A lower bound from overlapping impurity models for a 10-site piece of the triangular lattice in the Hubbard model

The sites, with one orbital each, lie on a triangular grid:

 1   2   3   4
   5   6   7
     8   9
      10

The 18 nearest-neighbour bonds are 1–2–3–4, 5–6–7, 8–9–10, 1–5, 2–5, 2–6, 3–6, 3–7, 4–7, 5–8, 6–8, 6–9, 7–9 and 8–10. The Hamiltonian is H = −t Σ hᵢⱼ + U Σ nᵢ↑nᵢ↓, where hᵢⱼ = Σσ (c†ᵢσ cⱼσ + h.c.) hops along a bond. Here t = 1 and U = 2, so energies are in units of t.

We bound E₀, the lowest energy of this finite lattice model with nine electrons, by writing H as small impurity models plus free electrons.

Bounds are rounded outwards (lower ones down, upper ones up). Gaps and their percentages come from the printed numbers.

The one-electron levels are −4, −1.879 (twice), 0, 0.347 (twice), 1.532 (twice) and 2 (twice), so nine free electrons leave an open shell, with one in the two orbitals at 0.347. The best determinant found gives −11.326 and a Lanczos vector of spin 1/2 over 52,920 determinants gives E₀ ≤ −11.709. The difference, 0.383, serves as the correlation energy.

Let P be the spin-summed density matrix of free electrons at a temperature τ. For τ = 1, the best of seven tried for single sites, the chemical potential is −0.09 and the occupations, each rounded from its full value, are 1.96, 1.71 (×2), 0.95, 0.78 (×2), 0.33 (×2) and 0.22 (×2). In P, site i is tied to just one other orbital, its bath fᵢ ∝ Σ Pᵢⱼcⱼ over j ≠ i. Since 2n↑n↓ = (n − 1)² + (n − 1), we take from H, for each site, the two-orbital piece (nᵢ − 1)² − vΣσ(c†ᵢσfᵢσ + h.c.) + a(nᵢ − 1) + b(Σσ f†ᵢσfᵢσ − 1), with fᵢ normalized. What remains has no interaction, and the lowest energies of all the parts add up to a lower bound, although the fᵢ overlap. A piece's lowest energy is taken over all electron numbers. Below, fᵢ is row i of 100P, rounded and without its smallest entries, for the first of the equivalent sites; v, a and b are tuned; and the slack is the piece's mean in the symmetry-averaged trial state less its bound.

sites | fᵢ ∝ | v | a | b | energy ≥ | slack
1, 4, 10 | 37c₂ + 37c₅ − 4c₆ − 4c₇ − 4c₉ − 3c₃ − 3c₈ | 0.41 | −0.23 | −0.33 | −0.4661 | 0.130
2, 3, 5, 7, 8, 9 | 37c₁ + 33c₅ + 32c₃ + 29c₆ − 8c₉ − 5c₇ − 5c₈ − 4c₁₀ − 3c₄ | 0.54 | −0.1 | −0.54 | −0.7239 | 0.129
6 | 29c₂ + 29c₃ + 29c₅ + 29c₇ + 29c₈ + 29c₉ − 4c₁ − 4c₄ − 4c₁₀ | 0.61 | −0.13 | −0.65 | −0.8653 | 0.118

The 10 pieces add up to at least −6.607. H's one-body matrix less theirs has eigenvalues e = −0.7175, 0.3069 (twice), 0.3096, 0.3134 (twice), 1.1581 (twice), 1.5600 and 1.5911, and the remainder is Σ e(n − 1) over those orbitals, plus (U/2)(9 − 10) = −1. With 9 electrons Σ e(n − 1) is at least −5.575, so E₀ ≥ −1 − 5.575 − 6.607 = −13.182. The 10 pieces' slacks add up to 1.282, which is 87% of the 1.473 between this and the upper bound.

With P unrounded, τ sets how far the baths reach. A piece can also be a bond with its baths (orthogonalized to it and each other), any one-body terms and tuned shares of U. Each bound is found and verified in about 0.07 s for sites and 0.4 s for bonds, and gaps are shares of the correlation energy.

τ | neighbours' share of Σ Pᵢⱼ², i ≠ j | E₀ ≥ from 10 sites | gap | E₀ ≥ from 18 bonds | gap
0.1 | 84% | −13.202 | 390% | −12.495 | 205%
0.2 | 89% | −13.331 | 423% | −12.506 | 208%
0.3 | 91% | −13.391 | 439% | −12.484 | 202%
0.5 | 93% | −13.328 | 423% | −12.513 | 210%
0.7 | 95% | −13.218 | 394% | −12.543 | 218%
1 | 97% | −13.154 | 377% | −12.569 | 225%
2 | 99.7% | −13.157 | 378% | −12.623 | 239%

At τ = 0.3, the 36 connected triples with their baths (up to six orbitals, 27 s) give E₀ ≥ −12.091, a gap of 100%. Without baths, the bounds and gaps are −15.105 (887%) for sites, −14.601 (755%) for bonds, −13.687 (516%) for triples and −13.233 (398%) for connected sets of four. At best, −12.091 ≤ E₀ ≤ −11.709. At other U, the best of those temperatures give:

U | best determinant | E₀ ≤ | τ | E₀ ≥ from sites | gap | τ | E₀ ≥ from bonds | gap
0.5 | −14.1479 | −14.1818 | 0.1 | −14.5273 | 1019% | 0.1 | −14.3164 | 397%
1 | −13.148 | −13.275 | 0.1 | −14.009 | 578% | 0.1 | −13.598 | 254%
4 | −8.192 | −9.403 | 2 | −11.811 | 199% | 1 | −10.832 | 118%
8 | −5.471 | −6.936 | 2 | −10.452 | 240% | 2 | −8.889 | 133%